Stability against breakup of charges (−1, −1, −1, +3) of masses (5, 5, 1.5, 1) in a plane

Four point charges move in a continuous plane, with H = Σ pᵢ²/2mᵢ + Σᵢ<ⱼ qᵢqⱼ/rᵢⱼ and ħ = 1. Particles 1 to 4 have charges −1, −1, −1, +3 and masses 5, 5, 1.5, 1. E is the bottom of the spectrum, at zero total momentum, with identical particles symmetric in space. Labels such as 14 name groups of particles. Is there a bound state, and by how much?

All bounds are rounded outwards (lower ones down, upper ones up). Percentages come from the printed numbers and, except the first trial function's, are rounded down.

By the HVZ theorem the continuum starts at the lowest breakup into two fragments. A trial energy proves binding only against lower bounds on those. A fragment with no attraction counts as 0, and a pair with attraction −g/r and ν = 1/mᵢ + 1/mⱼ has −2g²/ν. Triples are bounded below by a verified local energy (Barta) or by their pairs. Upper bounds come from Gaussians or from their own breakups. Rounded outwards:
14, 24: g = 3, ν = 1.2, energy −15
34: g = 3, ν = 5/3, energy −10.8
124: [−27.801, −27.675], at least 84% below its pair 14
134, 234: [−22.895, −22.811], at least 52% below its pair 14

The breakups, up to symmetry, are:
fragments | their charges | energy
124 + 3 | +1, −1 | [−27.801, −27.675]
134 + 2 | +1, −1 | [−22.895, −22.811]
13 + 24 | −2, +2 | −15
12 + 34 | −2, +2 | −10.8
123 + 4 | −3, +3 | 0
The lowest is 124 + 3. If the lowest breakup has oppositely charged fragments, their 1/r tail binds them. Here every breakup is of that type. So the system is bound whatever a trial function gives.

A first trial function is exp(−Σ aᵢⱼrᵢⱼ²), with a₁₄ = a₂₄ = 7.4, a₃₄ = 1.0 and the rest zero. Its kinetic energy is Σaν ≈ (2 × 7.4 × 1.2 + 1.0 × 5/3) ≈ 19.4. Each ⟨1/r⟩ is √(2π/Ω), where Ω is the pair's resistance in a network of conductances aᵢⱼ: Ω₁₂ = 0.2703, Ω₁₃ = Ω₂₃ = 1.135, Ω₁₄ = Ω₂₄ = 0.1351, Ω₃₄ = 1.000. The potential energy is 4.821 + 2 × 2.353 − 6 × 6.820 − 3 × 2.507 ≈ −38.9. The total, about −19.5, is 30% short of −27.801.

Sums of such Gaussians, symmetrized and with every aᵢⱼ locally optimized as a random search adds terms, under a growing cap on their widths, give in ball arithmetic the upper bounds U. Margins are relative, and rounded down.
Gaussians | U | margin below −27.801 | below −27.675 (no proof) | seconds
1 | −25.0 | −10.1% | −9.67% | 0.02
3 | −29.3 | 5.39% | 5.87% | 0.08
8 | −30.6 | 10.0% | 10.5% | 0.3
20 | −31.019 | 11.5% | 12.0% | 1.1
60 | −31.086 | 11.8% | 12.3% | 3.1
200 | −31.091 | 11.8% | 12.3% | 11

U first passes −27.801 with three Gaussians. The system is bound, by at least 3.29. A separate splitting of H into triples gives E ≥ −32.99, so the binding energy is at most 5.32.

In the last trial state (⟨1/r⟩ is rounded so as to raise the energy, and ⟨r⟩ is uncertified):
pairs | qᵢqⱼ | ⟨1/r⟩ | ⟨r⟩ | ⟨r⟩ of the pair alone
12 | +1 | 6.8688 | 0.226 | –
13, 23 | +1 | 4.3568 | 0.382 | –
14, 24 | −3 | 10.107 | 0.193 | 0.200
34 | −3 | 5.7066 | 0.356 | 0.278